Ground-state phase diagram of the hard-core lattice gas on the square lattice

The infinite square lattice consists of the integer points (x, y), with metric R² = x² + y². Each site has an occupation n = 0 or 1, and H = Σ V nᵢnⱼ − Σ μ nᵢ, counting each pair once, with couplings labelled by symmetry class. No two particles may form a pair of class 1, 2, 3, 4 or 5.

class | R² | example | pairs per site
1 | 1 | (0,0) to (1,0) | 2
2 | 2 | (0,0) to (1,1) | 2
3 | 4 | (0,0) to (2,0) | 2
4 | 5 | (0,0) to (2,1) | 4
5 | 8 | (0,0) to (2,2) | 2
7 | 10 | (0,0) to (3,1) | 4
8 | 13 | (0,0) to (3,2) | 4

Bound the ground-state energy per site, E₀, for all real V₇, V₈ and μ.

With spatial averages θ = ⟨n⟩ and P = ⟨nᵢnⱼ⟩, the energy per site is E = −μθ + 4V₇P₇ + 4V₈P₈. An inequality that holds in every state of a small cluster can be averaged over all the cluster's symmetry images. That makes it a linear constraint on these moments in any configuration, periodic or not. Below, a, b, c, … are the values on a cluster's sites, in order, and brackets give the classes of their pairs.

On the 12-site cluster a (−1,−1), b (3,−1), c (0,0), d (1,0), e (2,0), f (0,1), g (2,1), k (0,2), l (1,2), m (2,2), o (−1,3), p (3,3), add these lines, whose means follow the arrows:
  a + b + o + p → 4θ
  −(ae + ak + bc + bm + co + ep + kp + mo) → −8P₇
  −(ag + al + bf + bl + do + dp + fp + go) → −8P₈
Over 64 allowed states the least sum is 0, so L₁ = θ − 2P₇ − 2P₈ ≥ 0.
On the 12-site cluster a (−1,0), b (0,0), c (1,0), d (2,0), e (−1,1), f (0,1), g (1,1), k (2,1), l (−1,2), m (0,2), o (1,2), p (2,2), add:
  e + k − 2(a + b + c + d + f + g + l + m + o + p) → −18θ
  −(ak + de + ep + kl) → −4P₇
  2(ap + dl) → 4P₈
  2(ad + lp) − 4ek → 0, in a further class 6, with R² = 9
Over 22 allowed states the least sum is −2, so L₂ = 1 − 9θ − 2P₇ + 2P₈ ≥ 0.
On a (0,−1), b (1,−1), c (2,−1), d (−1,0), e (0,0), f (1,0), g (2,0), k (−1,1), l (0,1), m (1,1), o (2,1), p (0,2), r (1,2), s (2,2), add:
  3(c + s) − 2(a + b + d + e + f + g + k + l + m + o + p + r) → −18θ
  5(cd + ks) + 2(ar + bp + do + gk) − 3(bs + cr) → 12P₇
  −3(as + ck + cp + ds) → −12P₈
  2(ap + br + dg + ko) − 8cs → 0, in class 6
Over 34 allowed states the least sum is −2, so L₃ = 1 − 9θ + 6P₇ − 6P₈ ≥ 0.

These, with the obvious P₇ ≥ 0 and P₈ ≥ 0, enclose a polytope with 5 vertices. As E is linear, its least value at a vertex bounds E₀ from below.

vertex | k with Lₖ = 0 | θ | P₇ | P₈ | E
I | 1 | 0 | 0 | 0 | 0
II | 2, 3 | 1/9 | 0 | 0 | −μ/9
III | 1, 2 | 1/10 | 1/20 | 0 | (2V₇ − μ)/10
IV | 1, 3 | 1/12 | 0 | 1/24 | (2V₈ − μ)/12
V | 1, 2, 3 | 1/9 | 1/36 | 1/36 | (V₇ + V₈ − μ)/9

Periodic structures realize these:
I: the empty lattice.
II: particles only at (0,0), with periods (3,0), (0,3) (9-site 3×3 cell).
III: particles only where 3x − y ≡ 0 mod 10 (10-site √10×√10 cell).
IV: particles only where 3x + 2y ≡ 0 mod 12 (12-site cell).
V: particles only at (0,0), (1,3), with periods (3,0), (0,6) (18-site cell).

As all 5 are realized, the bound is always exact. A realized vertex is a ground state wherever no adjacent vertex (in brackets) is lower:
I: μ ≤ 0 (II), 2V₇ ≥ μ (III), 2V₈ ≥ μ (IV).
II: μ ≥ 0 (I), 18V₇ + μ ≥ 0 (III), 6V₈ + μ ≥ 0 (IV), V₇ + V₈ ≥ 0 (V).
III: μ ≥ 2V₇ (I), 18V₇ + μ ≤ 0 (II), 10V₈ ≥ 8V₇ + μ (V).
IV: μ ≥ 2V₈ (I), 6V₈ + μ ≤ 0 (II), 4V₇ ≥ 2V₈ + μ (V).
V: V₇ + V₈ ≤ 0 (II), 8V₇ + μ ≥ 10V₈ (III), 2V₈ + μ ≥ 4V₇ (IV).

The last table starts from the box in which each moment has its own range, and admits the Lₖ by cluster size. It counts the region's vertices and those that a structure realizes. The searches whose results were kept took 0.2 s, with candidate clusters and inequalities already listed.

inequalities | vertices | realized | relative volume
none | 8 | 1 | 21200
up to 12 sites | 4 | 3 | 1.23
up to 14 sites | 5 | 5 | 1.00